Bounds on ground-state correlations in the Hubbard model with correlated hopping on a chain with four-rings and five sites per cell at n = 3/10

Spin-½ electrons move on an infinite one-dimensional lattice with sites A, B, C, D and E in each cell. Each cell's bonds, with the far end's cell offset in brackets, are of three types:
  α: A–C, B–C
  β: A–E, B–E
  γ: C–D, C–D(1)
Coordination numbers are 2 for A, B, D and E, and 4 for C.

  H = Σ_bonds [−t T_ij + κ(X_ij + X_ji)] + Σ_sites U d_i,

with T_ij = Σ_σ (c†_iσ c_jσ + h.c.), n_i = n_i↑ + n_i↓, d_i = n_i↑ n_i↓ and X_ij = Σ_σ (c†_iσ c_jσ + h.c.) n_i,−σ. Here t = 1, κ = 0.2 and U = 16. There are n = 3/10 electrons per site, or 3/2 per cell, and e is the ground-state energy per site. What can be proved about ⟨d(D0)⟩ and ⟨S(A0)·S(E0)⟩, with S_i the spin at i, and about other local means, in any ground state averaged over the translations and point symmetries of H? Sites are named by position, so B1 is site B of cell 1.

Bounds and proved ranges are rounded outwards (lower ends down, upper ends up). Percentages and ratios come from the printed numbers.

Averaging also over spin rotations changes none of the means bounded here. The state's expectation values (moments) have the given density, and obey four more kinds of constraint. Minimizing and maximizing a mean over all symmetric moments that do so is a semidefinite program, whose dual certifies the range.

Positivity: ⟨O†O⟩ ≥ 0 for every O on one bond, and for all linear combinations of the following. Operators are taken from windows: those of radius 0 to 4, counted in bonds, around the site E0 hold 1, 3, 4, 6 and 8 sites. The largest supplies c_i; b_i. That of radius 3 supplies S_i; {n_i, n_i²}; c_i c_i; c†_i c_j; c_i c_j; ñ_i c_j; S_i c_j; c†_i c_j c_j; S_i S_j; S_i c_l; ñ_i c_l. Here a pair i, j is a bond; l is two bonds from i; ñ_i = n_i − 1; b_iσ = (2n_i,−σ − 1)c_iσ. Adjoints and all spin components are included. Positivity is also imposed for all O on the sites A0 B0 C0, A0 B0 E0, A0 C0 E0, A0 C0 D0, C0 D0 D1 and C0 C1 D1. These involve 789 moments and give e ≥ −0.6292.

Energy: a ground state lies below every trial state. Uncorrelated sites, filled at random so as to minimize just the on-site terms, have energy 0. A Hartree–Fock state (local spins up to 0.20, a net spin of 0.15 per site) gives e ≤ −0.5612. Matrix-product states of bond dimension 16, 40 and 100 give e ≤ −0.6055, −0.6067 and −0.6068. So the moments' energy is held below −0.6068.

Stationarity: ⟨[H, O]⟩ = 0 for every number-conserving O. A search among O of low degree gave 24 independent equations with no new moments, raising the bound to −0.6287. Of three simple examples, the two most violated without stationarity follow. We write S_ij = ½ c†_i σ c_j + h.c. (σ being the Pauli matrices) and R_kij = c†_k↑ c†_k↓ (c_i↓ c_j↑ + c_j↓ c_i↑) + h.c.
O = Σ_σ c†_iσ c_jσ − h.c., with i = D1, j = C1, gives after merging equivalent terms
  −2⟨n(C1)⟩ + 0.8⟨d(C1)⟩ + 2⟨n(D1)⟩ − 0.8⟨d(D1)⟩ + 2⟨T(A1,D1)⟩ − 0.4⟨X(A1,D1)⟩ − 16⟨X(C1,D1)⟩ + 16⟨X(D1,C1)⟩ + ⟨T(D1,D2)⟩ − 0.2⟨X(D1,D2)⟩ − ⟨T(C0,C1)⟩ + 0.2⟨X(C0,C1)⟩ − 0.2⟨n(C1) T(A1,D1)⟩ + 0.8⟨S(C1)·S(A1,D1)⟩ − 0.4⟨R(C1,A1,D1)⟩ − 0.1⟨n(C1) T(D1,D2)⟩ + 0.4⟨S(C1)·S(D1,D2)⟩ − 0.2⟨R(C1,D1,D2)⟩ + 0.1⟨n(D1) T(C0,C1)⟩ − 0.4⟨S(D1)·S(C0,C1)⟩ + 0.2⟨R(D1,C0,C1)⟩ = 0.
Without stationarity, the moments found at the lowest and highest ⟨d(D0)⟩ make it −0.12 and 1.00.
O = Σ_σ c†_iσ c_jσ − h.c., with i = C0, j = A0, gives after merging equivalent terms
  −2⟨n(A0)⟩ + 0.8⟨d(A0)⟩ + 2⟨n(C0)⟩ − 0.8⟨d(C0)⟩ − ⟨T(A0,B0)⟩ + 0.2⟨X(A0,B0)⟩ − 16⟨X(A0,C0)⟩ + 16⟨X(C0,A0)⟩ − 2⟨T(A0,D0)⟩ + 0.4⟨X(D0,A0)⟩ + ⟨T(C0,E0)⟩ − 0.2⟨X(E0,C0)⟩ + 0.1⟨n(C0) T(A0,B0)⟩ − 0.4⟨S(C0)·S(A0,B0)⟩ + 0.2⟨R(C0,A0,B0)⟩ + 0.2⟨n(C0) T(A0,D0)⟩ − 0.8⟨S(C0)·S(A0,D0)⟩ + 0.4⟨R(C0,A0,D0)⟩ − 0.1⟨n(A0) T(C0,E0)⟩ + 0.4⟨S(A0)·S(C0,E0)⟩ − 0.2⟨R(A0,C0,E0)⟩ = 0.
Without stationarity, the moments found at the lowest and highest ⟨d(D0)⟩ make it −0.02 and −0.10.

Stability: the state is a ground state of H − μN for some chemical potential μ, so ⟨O†[H − μN, O]⟩ ≥ 0. This is imposed for linear combinations of one-site operators from the window of radius 3. Since μ is unknown, they have to conserve N. For Hermitian O it is the sum rule ⟨[O, [H, O]]⟩ ≥ 0, and with Y_ij = Σ_σ (c†_iσ c_jσ + h.c.)(n_i,−σ − n_j,−σ)²:
  O = d(D0) gives −0.2⟨X(C0,D0)⟩ + 1.4⟨X(D0,C0)⟩ + 0.2⟨Y(C0,D0)⟩ ≥ 0;
  O = n(D0) gives 2⟨T(C0,D0)⟩ − 0.4⟨X(C0,D0)⟩ − 0.4⟨X(D0,C0)⟩ ≥ 0.

The table has the proved ranges as constraints are added, and then as some are weakened again.
constraints | ⟨d(D0)⟩ | ⟨S(A0)·S(E0)⟩ | seconds
single bonds and energy | 0.0000 to 0.0445 | −0.1705 to 0.0528 | 0.1
positivity and energy | 0.0000 to 0.0092 | −0.0534 to 0.0047 | 6
+ stationarity | 0.0000 to 0.0064 | −0.0344 to 0.0010 | 6
+ stability | 0.0000 to 0.0064 | −0.0344 to 0.0010 | 6
all four, with the mean-field ceiling −0.5612 | 0.0000 to 0.0186 | −0.0609 to 0.0182 | 5
no energy ceiling | 0.0000 to 0.5371 | −0.2793 to 0.0972 | 5
no energy ceiling and no stability | 0.0000 to 0.7402 | −0.2793 to 0.0972 | 6
For ⟨d(D0)⟩, stationarity narrows the range by 30%. With no ceiling it is 84 times as wide, and there stability cuts 27% of the range. For ⟨S(A0)·S(E0)⟩, stationarity narrows the range by 39%. With no ceiling it is 11 times as wide.

With all constraints, the proved ranges are these, beside uncertified values.
mean | bonds apart | proved range | best trial state | mean field
⟨n(E0)⟩ | 0 | 0.227 to 0.342 | 0.295 | 0.353
⟨n(A0)⟩ | 0 | 0.227 to 0.311 | 0.278 | 0.238
⟨n(C0)⟩ | 0 | 0.347 to 0.483 | 0.414 | 0.397
⟨n(D0)⟩ | 0 | 0.160 to 0.384 | 0.235 | 0.275
⟨d(D0)⟩ | 0 | 0.0000 to 0.0064 | 0.0003 | 0.0000
⟨d(C0)⟩ | 0 | 0.0006 to 0.0083 | 0.0021 | 0.0000
⟨d(E0)⟩ | 0 | 0.0000 to 0.0061 | 0.0003 | 0.0000
⟨d(A0)⟩ | 0 | 0.0001 to 0.0034 | 0.0005 | 0.0000
⟨T(C0,D0)⟩ | 1 | 0.396 to 0.617 | 0.470 | 0.466
⟨T(A0,E0)⟩ | 1 | 0.425 to 0.602 | 0.532 | 0.539
⟨T(A0,C0)⟩ | 1 | 0.443 to 0.628 | 0.563 | 0.398
⟨S(A0)·S(E0)⟩ | 1 | −0.0344 to 0.0010 | −0.0169 | 0.0028
⟨S(A0)·S(C0)⟩ | 1 | −0.068 to −0.002 | −0.043 | 0.014
⟨S(C0)·S(D0)⟩ | 1 | −0.071 to 0.009 | −0.018 | 0.014
⟨n(A0) n(C0)⟩ | 1 | 0.038 to 0.094 | 0.064 | 0.055
⟨n(C0) n(D0)⟩ | 1 | 0.012 to 0.117 | 0.055 | 0.055

The sign of the spin correlation is antiferromagnetic for ⟨S(A0)·S(C0)⟩, and left open for ⟨S(A0)·S(E0)⟩ and ⟨S(C0)·S(D0)⟩. The ranges prove, for instance, ⟨n(C0)⟩ > ⟨n(E0)⟩ and ⟨n(C0)⟩ > ⟨n(A0)⟩. They exclude the mean-field value of 7 of these means. The energy itself is known to 3.6% of the 0.6068 gained over the uncorrelated sites: −0.6287 ≤ e ≤ −0.6068.